The mixture A₅B₂ in a one-dimensional trap, with Gaussian forces

Five bosons A of mass 1 and two bosons B of mass 1 move in ℝ, each with p²/2m + ½mx² (ħ = ω = 1). A pair at distance r has V = 0.5 exp(−r²) for AA, V = −2 exp(−r²) for AB and V = 0.5 exp(−r²) for BB. E is the ground-state energy.

Bounds, including those on the pairs' levels, are rounded outwards (lower ones down, upper ones up). The gap and percentages come from the printed numbers.

The total mass is 5 + 2 = 7. Post's identity makes H − 1/2 a sum of pair terms ½wp² + ½kr² + V, with k = mm′/7 and w = (m + m′)²/(7mm′). Bazley's projection certifies their levels.
pair | number | k | w | √(wk) | first order | level ≥
AA | 10 | 1/7 | 4/7 | 0.2857 | 0.1429 + 0.2887 | 0.3843
AB | 10 | 1/7 | 4/7 | 0.2857 | 0.1429 − 1.1547 | −1.3331
BB | 1 | 1/7 | 4/7 | 0.2857 | 0.1429 + 0.2887 | 0.3843
So E ≥ 0.5 + 10 × 0.3843 − 10 × 1.3331 + 0.3843 = −8.6037.

The internal kinetic energy of A₅ and B₂ can be reshared, since any normalized mix of pᵢ − P/N, pⱼ − P′/N′ and two species' relative momentum is conjugate to r, with P and P′ their total momenta. A share s from N bosons of total mass M gives like pairs w = 4s/M, and n unlike pairs √w = Σ√(s(N − 1)²/Mn) + √((M + M′)²/7MM′n). A gives 0.181 (was 5/7) to AA and 0.819 (was 2/7) to AB; B gives 0.951 (was 5/7) to AB and 0.049 (was 2/7) to BB (0.30 s to optimize).
pair | w, rounded down | √(wk) | first order | level ≥
AA | 0.181 × 4/5 ≥ 0.14480 | 0.1438 | 0.0719 + 0.3530 | 0.3275
AB | [√(0.819 × 8/25) + √(0.951 × 1/20) + √(7/100)]² ≥ 0.98917 | 0.3759 | 0.1880 − 1.0495 | −1.1630
BB | 0.049 × 2 ≥ 0.098000 | 0.1183 | 0.0592 + 0.3698 | 0.3126
Now E ≥ 0.5 + 10 × 0.3275 − 10 × 1.1630 + 0.3126 = −7.5424.

From above take exp(−½Σar²), with a = 0.13 for AA, 0.49 for AB and 0.17 for BB. A pair has ⟨r²⟩ = (1/2)R and ⟨exp(−r²)⟩ = (1 + R)^(−1/2), where R is its resistance in a network of conductances a. Modes within A have stiffness 5 × 0.13 + 2 × 0.49 = 1.63 and within B have stiffness 5 × 0.49 + 2 × 0.17 = 2.79. Energies are rounded up.
pair | R | (1/4)a(1/m + 1/m′) | (1/4)kR | ⟨V⟩ | all such pairs
AA | 2/1.63 ≈ 1.227 | 0.0650 | 0.0439 | 0.3351 | 4.4400
AB | (4/5)/1.63 + (1/2)/2.79 + 1/4.900 ≈ 0.8741 | 0.2450 | 0.0313 | −1.4609 | −11.8460
BB | 2/2.79 ≈ 0.71685 | 0.0850 | 0.0257 | 0.3816 | 0.4923
With the centre of mass, E ≤ −6.4137.

So −7.5424 ≤ E ≤ −6.4137. The gap 1.1287 is 6.2% of the trial state's Σ|⟨V⟩| = 18.3, and resharing closed 48% of Post's. Gaussians of the unrounded widths overshoot the reshared levels by totals of 0.8100 for AA, 0.1631 for AB and 0.1289 for BB, leaving 0.0267 for the trial state's extra kinetic energy and rounding. Attraction wins, as E is below the free 3.5. Without the trap this state has internal energy −7.691 or less, so some of the atoms bind by themselves.

Changing only AB gives:
V for AB | A's share to AB | Post | reshared | upper
2 exp(−r²) | 0.66 | 11.132 | 11.407 | 14.702
−exp(−r²) | 0.735 | −0.695 | −0.201 | 0.521
−4 exp(−r²) | 0.881 | −25.542 | −23.496 | −21.911